Saturation field of competing exchange on the stacked prismatic pentagonal lattice, J = (−3, 1, 1, 1, 1)

Spins 1/2 sit on the infinite stacked prismatic pentagonal lattice (identical layers directly above each other). Its 3D cell has three sites (A, B1, B2), and B2(−1,0,0) is B2 shifted by (−1,0,0) cells. Each cell's eight bonds form five symmetry classes:
class 1, J₁ = −3: B1–B2, B1–B2(−1,0,0) (in a layer, making chains)
class 2, J₂ = 1: A–B1, A–B2(0,−1,0) (in a layer, making three-site paths)
class 3, J₃ = 1: A–A(1,0,0) (in a layer, making chains)
class 4, J₄ = 1: B1–B1(0,0,1), B2–B2(0,0,1) (between layers, making chains)
class 5, J₅ = 1: A–A(0,0,1) (between layers, making chains)
H = Σ J Sᵢ·Sⱼ − h Σ Sᶻᵢ counts each bond once, with ħ = 1. Bound h*, the least h at which the fully polarized state is a ground state.

Bounds are rounded outwards (lower ones down, upper ones up). Gaps come from the printed bounds.

Let p₁, p₂, p₃, p₄, p₅ average the singlet projector Π = 1/4 − S·S by class, and n average ν = 1/2 − Sᶻ. A cell's energy exceeds the polarized state's by 6p₁ − 2p₂ − p₃ − 2p₄ − p₅ + 3hn. Since 0 ≤ Πᵢⱼ ≤ νᵢ + νⱼ, and the antiferromagnetic couplings sum to 6 at A and 3 at B1, h* ≤ 6.

Give a magnon, or one flipped spin, the amplitudes u = 10, −1, −1 on A, B1, B2, changing sign with each step along the first or third axis. A bond's Π is then (Δu)²/2, and by class Σ(Δu)² is 4, 2 × 11² = 242, 400, 2 × 2² = 8 and 400. So h* ≥ (−3 × 4 + 242 + 400 + 8 + 400)/(2 × 102) = 173/34 > 5.088.

This optimized state lies below the polarized one for h under its entry, by interval arithmetic.
state | h* ≥
one magnon, with Bloch phases (179°, 89°, 180°) per cell | 5.089
A search for compact bound states of two, three or four magnons found none that beats one magnon.

Spread the coefficients of 6p₁ − 2p₂ − p₃ − 2p₄ − p₅ + 3hn over a cluster to make an operator W, perhaps with added terms whose weights cancel over equivalent places. If W ≥ 0, then summing its symmetry copies shows that no state lies below the polarized one, so h* ≤ h. Here are three of 16 clusters tried with tuned weights, each the best trade-off of bound and simplicity in its size range, except II, picked as a weaker contrast:
I, a class-4 bond with six of its eight neighbours and four further sites: B1, B1(0,0,1), B1(0,0,−1), B1(0,0,2), B2, B2(−1,0,0), B2(0,0,1), B2(−1,0,1), A(0,1,0), A(−1,1,0), A(0,1,1), A(−1,1,1)
II, a class-2 bond with eight of its nine neighbours and two further sites: A, B1, A(0,0,1), A(0,0,−1), B1(0,0,1), B1(0,0,−1), B2, B2(−1,0,0), A(1,0,0), A(−1,0,0), B1(0,0,2), B1(0,0,−2)
III, a class-4 bond with six of its eight neighbours and six further sites: B1, B1(0,0,1), A, A(0,0,1), A(0,0,−1), A(0,0,2), B2, B2(−1,0,0), B2(0,0,1), B2(−1,0,1), A(0,1,0), A(−1,1,0), A(0,1,1), A(−1,1,1)
The table has the best h at which a search by Newton's method certified each, to 0.001, with the number of free weights in brackets.
cluster | sites | equal weights | tuned weights | added pair terms | gap relative to 5.089 | seconds
I | 12 | 5.180 | 5.098 (4) | 5.098 (12) | 0.18% | 3
II | 12 | 8.005 | 5.187 (7) | 5.098 (21) | 0.18% | 4
III | 14 | 7.032 | 5.098 (7) | 5.090 (27) | 0.020% | 18

At h = 5.1, number the sites of I from 1 to 12 and share out these weights evenly:
Π, class 1, total 6: 6 over 1–5, 1–6, 2–7, 2–8
Π, class 2, total −2: −2 over 5–9, 6–10, 7–11, 8–12
Π, class 3, total −1: −1 over 9–10, 11–12
Π, class 4, total −2: −1.19 over 1–2; −1.89 over 1–3, 2–4; 1.08 over 5–7, 6–8
Π, class 5, total −1: −1 over 9–11, 10–12
ν, A sites, total 5.1: 5.1 over 9, 10, 11, 12
ν, B sites, total 10.2: 2.19 over 1, 2; 1.9 over 3, 4; 6.11 over 5, 6, 7, 8
With 1 to 6 flipped spins, W's lowest levels are 0.00065, 0.016, 0.39, 0.89, 2.3, 3.7, and no other sector of flipped spins goes below the least of them. Interval Cholesky factorization proves W ≥ 0.00065 outside the polarized state, where it vanishes, so h* ≤ 5.1. The table's 5.098 comes from a separate certificate at that h, with the weights tuned to seven decimals.

The best upper bound is the table's entry for III with added pair terms, whose certificate isn't printed. So 5.089 ≤ h* ≤ 5.090. The two sides are only 0.001 apart.